Necessary and sufficient conditions for the well r²/(1 + r)⁵ to bind

In the continuum in three dimensions, H = −∇² − g v(r) (ħ = 1, mass ½), with v(r) = r²/(1 + r)⁵. For angular momenta ℓ = 0, 1, 2, 3, 4, 7 and 8, bound the coupling at which the first bound state appears.

Bounds and their coefficients are rounded outwards (lower bounds down, sufficient couplings up). The table of lower bounds and the errors come from the printed numbers.

With t = ln r and λ = ℓ + ½, a sector binds exactly when some w(t), which stands for √r times the radial function, has ∫(w′² + λ²w²) dt < g∫q w² dt, where q = r²v. Hölder's inequality and the sharp Sobolev inequality on the line then require g^p I(p) ≥ C(2λ)^(2p−1), with I(p) = ∫q^p dt and C = p^p Γ(p)²/((p − 1)^(p−1) Γ(2p)) (Glaser–Martin–Grosse–Thirring). p = 1 is Bargmann's condition. Below, y = 1 + r.

I(1) = ∫₁^∞ [1/y² − 3/y³ + 3/y⁴ − 1/y⁵] dy = 1 − 3/2 + 1 − 1/4 = 1/4 = 0.25, so g ≥ 8λ
I(5/4) = ∫ r⁴/(1 + r)^(25/4) dr ≈ 0.117676, so g ≥ 14.282λ^(6/5)
I(3/2) = ∫ r⁵/(1 + r)^(15/2) dr = 512/9009 ≈ 0.0568321, so g ≥ 17.276λ^(4/3)
I(2) = ∫₁^∞ [1/y³ − 7/y⁴ + 21/y⁵ − 35/y⁶ + 35/y⁷ − 21/y⁸ + 7/y⁹ − 1/y¹⁰] dy = 1/2 − 7/3 + 21/4 − 7 + 35/6 − 3 + 7/8 − 1/9 = 1/72 ≈ 0.0138889, so g ≥ 19.595λ^(3/2)
I(3) = ∫₁^∞ [1/y⁴ − 11/y⁵ + 55/y⁶ − 165/y⁷ + 330/y⁸ − 462/y⁹ + 462/y¹⁰ − 330/y¹¹ + 165/y¹² − 55/y¹³ + 11/y¹⁴ − 1/y¹⁵] dy = 1/3 − 11/4 + 11 − 55/2 + 330/7 − 231/4 + 154/3 − 33 + 15 − 55/12 + 11/13 − 1/14 = 1/1092 ≈ 0.000915751, so g ≥ 19.884λ^(5/3)
I(4) = 1/15504 ≈ 0.0000644995, so g ≥ 19.146λ^(7/4)
I(6) = 1/2850120 ≈ 3.50862×10⁻⁷, so g ≥ 17.765λ^(11/6)
p → ∞ is Hardy's bound. q peaks at r ≈ 4.00, where dq/dr = −r³(r − 4)/(1 + r)⁶ vanishes, and q ≤ 0.08192 gives g ≥ 12.207λ².

The resulting lower bounds on g are:
ℓ | p = 1 | 5/4 | 3/2 | 2 | 3 | 4 | 6 | ∞
0 | 4.00 | 6.21 | 6.85 | 6.927 | 6.26 | 5.69 | 4.98 | 3.05
1 | 12.0 | 23.2 | 29.6 | 35.9 | 39.08 | 38.92 | 37.3 | 27.4
2 | 20.0 | 42.8 | 58.6 | 77.4 | 91.5 | 95.16 | 95.30 | 76.2
3 | 28.0 | 64.2 | 91.8 | 128 | 160 | 171.4 | 176.61 | 149
4 | 36.0 | 86.8 | 128 | 187 | 243 | 266 | 279.9 | 247
7 | 60.0 | 160 | 253 | 402 | 571 | 650 | 714 | 686
8 | 68.0 | 186 | 299 | 485 | 703 | 810 | 898 | 881

Any trial w gives a sufficient coupling, the left side's integral over the right's. Calogero's has a kink at r = R, and the Sobolev optimizers are smooth.
ℓ = 0: √min(r/R, R/r) with R = 4.6 gives 1/0.11474, or 8.72. sech(ln(r/5)/2) gives (4/3)/0.188563, or 7.072.
ℓ = 1: min(r/R, R/r)^(3/2) with R = 4.2 gives 3/0.050742, or 59.2. sech²(3 ln(r/4.4)/4) gives (24/5)/0.122026, or 39.336.
ℓ = 2: min(r/R, R/r)^(5/2) with R = 4 gives 5/0.031808, or 157.2. sech³(5 ln(r/4.3)/6) gives (64/7)/0.0949639, or 96.28.
ℓ = 3: min(r/R, R/r)^(7/2) with R = 4 gives 7/0.023041, or 304. sech⁵(7 ln(r/4.2)/10) gives (512/33)/0.0876934, or 176.93.
ℓ = 4: min(r/R, R/r)^(9/2) with R = 4 gives 9/0.018030, or 500. sech⁸(9 ln(r/4.2)/16) gives (294912/12155)/0.0858871, or 282.50.
ℓ = 7: min(r/R, R/r)^(15/2) with R = 4 gives 15/0.010884, or 1379. sech⁸(15 ln(r/4.1)/16) gives (98304/2431)/0.0540194, or 748.6.
ℓ = 8: min(r/R, R/r)^(17/2) with R = 4 gives 17/0.0096112, or 1769. sech⁸(17 ln(r/4.1)/16) gives (32768/715)/0.0479636, or 955.6.

A validated node count gives the true thresholds, and relative errors are measured from the middle of its interval. The table has them for the better upper bound and for the best finite p above. Its last columns share out the latter's loss, unless that is negligible, between the two inequalities, in the true state (uncertified).
ℓ | between | upper bound's error | p | its error | Hölder's share | Sobolev's
0 | 7.0226 and 7.0227 | 0.70% | 2 | 1.4% | 70% | 30%
1 | 39.2503 and 39.2504 | 0.22% | 3 | 0.43% | 66% | 34%
2 | 95.833 and 95.834 | 0.47% | 6 | 0.56% | 56% | 44%
3 | 176.813 and 176.814 | 0.066% | 6 | 0.12% | 64% | 36%
4 | 282.200 and 282.201 | 0.11% | 6 | 0.82% | 55% | 45%
7 | 744.82 and 744.83 | 0.51% | 6 | 4.1% | 53% | 47%
8 | 947.86 and 947.87 | 0.82% | 6 | 5.3% | 53% | 47%